A particle in a polyiamond of 33 triangles

·· ·· ·· ·· ▲A ·· ▲B ▼C ·· ··
·· ·· ·· ▲D ▼E ▲F ▼G ▲H ·· ··
▲I ▼J ▲K ▼L ▲M ▼N ▲O ▼P ·· ··
▼Q ▲R ▼S ▲T ▼U ▲V ▼W ▲X ▼Y ▲Z
·· ▼a ·· ▼b ▲c ▼d ▲e ▼f ·· ▼g

These equilateral triangles of side 1 are joined along their common edges. Bound the lowest eigenvalue λ₁ of the continuum −∇² with hard walls. How fast do the bounds converge?

Bounds are rounded outwards (lower ones down, upper ones up), and the tabulated levels μ are rounded down. Gaps and errors come from the printed numbers.

The area is 33√3/4, so Faber–Krahn gives λ₁ ≥ 1.271. Along the three lattice directions, chord lengths ℓ are at most (5, 5, 4) in U; (5, 4, 4) in M, N, V and W; (4, 4, 4) in L and O. Each chord costs at least π²/ℓ², |∇ψ|² is 2/3 of the three squared derivatives' sum, and no triangle, listed or not, has a smaller Σ1/ℓ² than the first, so λ₁ ≥ (2π²/3)(1/25 + 1/25 + 1/16) ≥ 0.9376.

Crouzeix–Raviart functions are linear on each triangle and match only at edge midpoints. Their lowest level μ obeys μu = 16u − 4s, where s sums u over the other edges of an edge's two triangles. By Collatz–Wielandt, the largest s/u for any positive u on the 39 inner edges bounds μ from below:

edge | u | s | s/u ≤
AE | 23 | 33 + 48 = 81 | 3.522
BC | 7 | 22 | 3.143
BG | 22 | 7 + 46 + 25 = 78 | 3.546
DE | 33 | 23 + 48 + 48 = 119 | 3.607
DL | 48 | 33 + 61 + 79 = 173 | 3.605
EF | 48 | 23 + 33 + 46 + 71 = 173 | 3.605
FG | 46 | 22 + 48 + 71 + 25 = 166 | 3.609
FN | 71 | 48 + 46 + 87 + 75 = 256 | 3.606
GH | 25 | 22 + 46 + 20 = 88 | 3.520
HP | 20 | 25 + 45 = 70 | 3.500
IJ | 13 | 10 + 36 = 46 | 3.539
IQ | 10 | 13 + 20 = 33 | 3.300
JK | 36 | 13 + 61 + 56 = 130 | 3.612
KL | 61 | 48 + 36 + 56 + 79 = 219 | 3.591
KS | 56 | 36 + 61 + 43 + 61 = 201 | 3.590
LM | 79 | 48 + 61 + 87 + 90 = 286 | 3.621
MN | 87 | 71 + 79 + 90 + 75 = 315 | 3.621
MU | 90 | 79 + 87 + 77 + 83 = 326 | 3.623
NO | 75 | 71 + 87 + 45 + 68 = 271 | 3.614
OP | 45 | 20 + 75 + 68 = 163 | 3.623
OW | 68 | 75 + 45 + 73 + 53 = 246 | 3.618
QR | 20 | 10 + 43 + 18 = 71 | 3.550
RS | 43 | 56 + 20 + 18 + 61 = 155 | 3.605
Ra | 18 | 20 + 43 = 63 | 3.500
ST | 61 | 56 + 43 + 77 + 44 = 220 | 3.607
TU | 77 | 90 + 61 + 44 + 83 = 278 | 3.611
Tb | 44 | 61 + 77 + 21 = 159 | 3.614
UV | 83 | 90 + 77 + 73 + 60 = 300 | 3.615
VW | 73 | 68 + 83 + 60 + 53 = 264 | 3.617
Vd | 60 | 83 + 73 + 31 + 30 = 217 | 3.617
WX | 53 | 68 + 73 + 25 + 26 = 192 | 3.623
XY | 25 | 53 + 26 + 8 = 87 | 3.480
Xf | 26 | 53 + 25 + 16 = 94 | 3.616
YZ | 8 | 25 + 3 = 28 | 3.500
Zg | 3 | 8 | 2.667
bc | 21 | 44 + 31 = 75 | 3.572
cd | 31 | 60 + 21 + 30 = 111 | 3.581
de | 30 | 60 + 31 + 16 = 107 | 3.567
ef | 16 | 26 + 30 = 56 | 3.500

So μ ≥ 16 − 4×192/53 = 80/53, from WX. Liu's bound 1/λ₁ ≤ 1/μ + (0.1893h)² allows for what such functions miss on triangles of side h. With h = 1 it gives λ₁ ≥ 1.431. From above, take a continuous piecewise linear ψ with these values on the lattice with h = 1/2, where dots lie on the wall:

                     ·       ·   ·   ·
                   ·   ·   ·   0   ·
                 ·   3   ·   2   ·
               ·   6   8   7   4   ·
     ·   ·   ·   8  13  13   9   4   ·
   ·   2   5  10  15  17  14   7   ·
 ·   2   5   9  15  18  17  11   ·   ·   ·
   ·   3   5  10  15  17  14   8   2   0   ·
     ·   1   ·   8  12  12   9   4   ·   0   ·
       ·   ·   ·   5   7   6   4   ·   ·   ·
         ·       ·   ·   ·   ·   ·       ·

With Σψ² = 4122 and Σψψ′ = 10905 over neighbouring pairs, λ₁ ≤ 32(12366 − 10905)/(12366 + 10905) ≤ 2.010. On finer meshes, the same two methods give:

h | edges | μ | lower | upper | gap/upper | time
1/2 | 177 | 1.72392 | 1.6977 | 1.9973 | 15% | 10 ms
1/4 | 750 | 1.7905 | 1.7833 | 1.8941 | 5.8% | 20 ms
1/8 | 3084 | 1.817899 | 1.81605 | 1.85888 | 2.3% | 60 ms
1/16 | 12504 | 1.82912 | 1.82865 | 1.84584 | 0.93% | 0.7 s (also bounding λ₂ to λ₅)

Given λ₂ ≥ 4.15 from the last mesh, Lehmann–Goerisch with 3117 quartic functions narrows this to 1.837152 ≤ λ₁ ≤ 1.837222.

Against λ₁ ≈ 1.83719, halving h divides the lower bound's error by 2.59, 2.55 and 2.48 in turn, and the upper bound's by 2.81, 2.62 and 2.51. The widest corners are 300°, where ψ grows as r^(3/5), so the factor should tend to 2^(6/5) = 2.30 rather than 4.